Model of an ion on its first red and second blue sidebands: lowest level of a sector

A doublet (σz = ±1, σ₊ = σ₋† = |↑⟩⟨↓|) couples to an untruncated oscillator a. In units of a's quantum,
H = a†a + 1.5σz + 0.8(aσ₊ + a†σ₋) + 0.6(a†²σ₊ + a²σ₋).
Enclose the lowest energy E among the states that H connects to |0,↑⟩ (no quanta).

Bounds are rounded outwards (lower ones down, upper ones up). Gaps, misses and percentage errors come from the printed numbers.

a²σ₋ annihilates |0,↑⟩, and a†σ₋ and a†²σ₊ alternately generate |0,↑⟩, |1,↓⟩, |3,↑⟩, |4,↓⟩, |6,↑⟩, …. In this chain d(n) = ⟨n|H|n⟩ and β(n) = ⟨n−1|H|n⟩², counting sites from 0.
|3j,↑⟩: d(2j) = 3j + 1.5, β(2j) = 0.36(3j)(3j−1).
|3j+1,↓⟩: d(2j+1) = (3j+1) − 1.5 = 3j − 0.5, β(2j+1) = 0.64(3j+1).
Thus d = 1.5, −0.5, 4.5, 2.5, 7.5, 5.5, 10.5, 8.5, … and β = 0, 0.64, 2.16, 2.56, 10.8, 4.48, 25.92, 6.4, ….

For any weight q > 0, a link can lower the energy by at most qψ(n)² + (β/q)ψ(n−1)², by a completed square. So H ≥ diag R, with R(n) = d(n) − q(n) − β(n+1)/q(n+1) and q(0) = 0. The weights q(2j) = 3j and q(2j+1) = 0.25(3j+1) give
R(2j) = 3j + 1.5 − 3j − 2.56 = −1.06,
R(2j+1) = 3j − 0.5 − 0.25(3j+1) − 0.36(3j+2) = 1.17j − 1.47.
So R = −1.06, −1.47, −1.06, −0.3, −1.06, … and E ≥ R(1) = −1.47.

Now keep sites 0 to 7 exact. For the tail, q(2j) = 0.9(3j) and q(2j+1) = 0.4(3j+1) give
R(2j) = 3j + 1.5 − 0.9(3j) − 1.6 = 0.3j − 0.1,
R(2j+1) = 3j − 0.5 − 0.4(3j+1) − 0.4(3j+2) = 0.6j − 1.7.
Beyond site 7, R(n) ≥ R(9) = 0.7 ≥ x = −1.208, so there the pivots of H − x, eliminated inwards by p(n) = d(n) − x − β(n+1)/p(n+1), are at least q(n). From q(8) = 10.8, rounding down:
p(7): 9.708 − 47.52/10.8 → 5.308
p(6): 11.708 − 6.4/5.308 → 10.502
p(5): 6.708 − 25.92/10.502 → 4.239
p(4): 8.708 − 4.48/4.239 → 7.651
p(3): 3.708 − 10.8/7.651 → 2.296
p(2): 5.708 − 2.56/2.296 → 4.593
p(1): 0.708 − 2.16/4.593 → 0.237
p(0): 2.708 − 0.64/0.237 → 0.007
All are positive, so E ≥ −1.208. The state ψ = (15, −50, 16, −11, 5, −2, 1) has Σψ² = 3132 and Σdψ² = 337.5 − 1250 + 1152 + 302.5 + 187.5 + 22 + 10.5 = 762, and the links subtract 2(750√0.64 + 800√2.16 + 176√2.56 + 55√10.8 + 10√4.48 + 2√25.92) ≥ 4538.9, so ⟨H⟩ ≤ (762 − 4538.9)/3132 ≤ −1.205.

The coupling lowers the level by S = d(1) − E ≈ 0.707. Each row is a separate certificate, whose pivots keep more digits than the worked ones.
last site kept | lower (pivots) | upper (chain cut there) | gap/S | time
1 | −1.52 | −0.78 | 1.0 | 2 ms
2 | −1.26 | −1.12 | 0.20 | 3 ms
4 | −1.212 | −1.200 | 0.017 | 4 ms
7 | −1.20688 | −1.20665 | 3.3e-4 | 3 ms
9 | −1.2068022 | −1.2067936 | 1.2e-5 | 3 ms
12 | −1.206799504 | −1.206799478 | 3.7e-8 | 4 ms

The bound −1.47 misses by 37% of S, of which 44% is ⟨R⟩ − R(1) and 56% the dropped squares. Uncertified, ⟨a†a⟩ ≈ 1.26 and ⟨σz⟩ ≈ −0.681.

Second-order perturbation theory about site 1 gives −0.5 − 0.64/2 − 2.16/5 ≈ −1.252, which is too low by 6.4% of S.

With the couplings scaled by λ, new round weights, and the miss and S taken from each row's upper bound:
λ | bound from the least R | E | its miss/S
0.25 | −0.5650 | [−0.5466, −0.5465] | 40%
0.5 | −0.7600 | [−0.6823, −0.6822] | 43%
1.5 | −7.50 | [−4.03, −4.02] | 99%